A metal ion with 9 nuclei, in a field

An electron spin 1/2 has H = 200 Sᶻ + Σ A S·I (model values, MHz) with 1 × ⁵¹V (I = 7/2, A = 60), 2 × ¹H (I = 1/2, A = 10) and 6 × ¹⁴N (I = 1, A = 2). Bound the lowest energy E at M = Sᶻ + Σ Iᶻ = −7, 0 and 5.

Bounds are rounded outwards (lower ones down, upper ones up), and the pieces' minima and the coefficients in Hψ/ψ are rounded down. Gains and percentages come from the printed bounds.

A star of bonds has no sign problem, so by Perron–Frobenius each group's total spin K is maximal in the lowest state, K = (7/2, 1, 6). Give each a piece A S·K + βSᶻ − μm, with m = Sᶻ + Kᶻ. These sum to H − μM if Σβ = 200 + 2μ, and then E ≥ μM + the sum of their minima. Their lower Breit–Rabi levels are −A/4 − μm − ½√(A²(K+½)² + 2Aβm + β²), or AK/2 ± β/2 − μm in the stretched states m = ±(K+½). With μ = 0, β = (170, 26, 4) gives E ≥ −207.159 − 19.537 − 8.762 = −235.458 at every M.

Barta's bound is E ≥ min Hψ/ψ for any ψ > 0, with the off-diagonal elements made negative. View a group as 2K qubits with n up, and take ψ = Π zⁿ. To the diagonal energy, flip-flops add −Σ|A|z(2K − n)/2 with the electron up, and −Σ|A|n/(2z) with it down.

M = −7. The basis state Sᶻ = −1/2, Kᶻ = (1/2, −1, −6) gives E ≤ −(200 + 60×1/2 − 10×1 − 2×6)/2 = −104. With μ = −18.8 the minima are:
  A = 60, β = 173.4, at m = −1: −15 − 18.8 − ½√(240² − 20808 + 173.4²) ≥ −163.087
  A = 10, β = −5, at m = −3/2 (stretched): 5 + 2.5 − 28.2 ≥ −20.700
  A = 2, β = −6, at m = −13/2 (stretched): 6 + 3 − 122.2 ≥ −113.200
So E ≥ −163.087 − 20.700 − 113.200 + 131.6 = −165.387. With z = (1, 0.091, 0.017), Hψ/ψ is at least:
  electron up, Σn = 3: −227.114 + 60n₁ + 5.455n₂ + 1.017n₃, least at (0, 0, 3): −224.063
  electron down, Σn = 4: 16 − 60n₁ − 59.946n₂ − 59.824n₃, least at (4, 0, 0): −224
So E ≥ −224.063 by Barta. Diagonalizing 21 states certifies [−164.954, −164.953], with ⟨Kᶻ⟩ ≈ (0.26, −0.97, −5.99).

M = 0. The basis state Sᶻ = −1/2, Kᶻ = (7/2, 1, −4) gives E ≤ −(200 + 60×7/2 + 10×1 − 2×4)/2 = −206. With μ = −1.2 the minima are:
  A = 60, β = 144, at m = 3: −15 + 3.6 − ½√(240² + 51840 + 144²) ≥ −191.800
  A = 10, β = 24, at m = 1/2: −2.5 + 0.6 − ½√(15² + 240 + 24²) ≥ −18.033
  A = 2, β = 29.6, at m = −7/2: −0.5 − 4.2 − ½√(13² − 414.4 + 29.6²) ≥ −17.258
So E ≥ −191.800 − 18.033 − 17.258 = −227.091. With z = (1.5, 1.5, 1.5), Hψ/ψ is at least:
  electron up, Σn = 10: −364 + 75n₁ + 12.5n₂ + 2.5n₃, least at (0, 0, 10): −339
  electron down, Σn = 11: 16 − 50n₁ − 8.334n₂ − 1.667n₃, least at (7, 2, 2): −354.002
So E ≥ −354.002 by Barta. Diagonalizing 48 states certifies [−222.0825, −222.0824], with ⟨Kᶻ⟩ ≈ (3.46, 1.00, −3.99).

M = 5. The basis state Sᶻ = −1/2, Kᶻ = (7/2, 1, 1) gives E ≤ −(200 + 60×7/2 + 10×1 + 2×1)/2 = −211. With μ = −0.8 the minima are:
  A = 60, β = 150.4, at m = 3: −15 + 2.4 − ½√(240² + 54144 + 150.4²) ≥ −195.879
  A = 10, β = 25, at m = 1/2: −2.5 + 0.4 − ½√(15² + 250 + 25²) ≥ −18.684
  A = 2, β = 23, at m = 3/2: −0.5 + 1.2 − ½√(13² + 138 + 23²) ≥ −13.757
So E ≥ −195.879 − 18.684 − 13.757 − 4 = −232.32. With z = (1.97, 16.8, 88.1), Hψ/ψ is at least:
  electron up, Σn = 15: −1654.9 + 89.1n₁ + 89n₂ + 89.1n₃, least at (7, 2, 6): −318.6
  electron down, Σn = 16: 16 − 45.229n₁ − 5.298n₂ − 1.012n₃, least at (7, 2, 7): −318.283
So E ≥ −318.6 by Barta. Diagonalizing 33 states certifies [−226.7686, −226.7685], with ⟨Kᶻ⟩ ≈ (3.46, 1.00, 1.01).

Each bound's distance from the upper end of E's enclosure, relative to that end's gain below the basis state. The last two bounds optimize a log ψ that is quadratic in the n's:
M | gain | pieces | Barta | quadratic, lower | quadratic, upper
−7 | 60.953 | 0.71% | 97.0% | −164.954 (<0.01%) | −164.953 (<0.01%)
0 | 16.0824 | 31% | 820% | −225.49 (21%) | −222.0816 (<0.01%)
5 | 15.7685 | 35% | 582% | −229.66 (18%) | −226.7677 (<0.01%)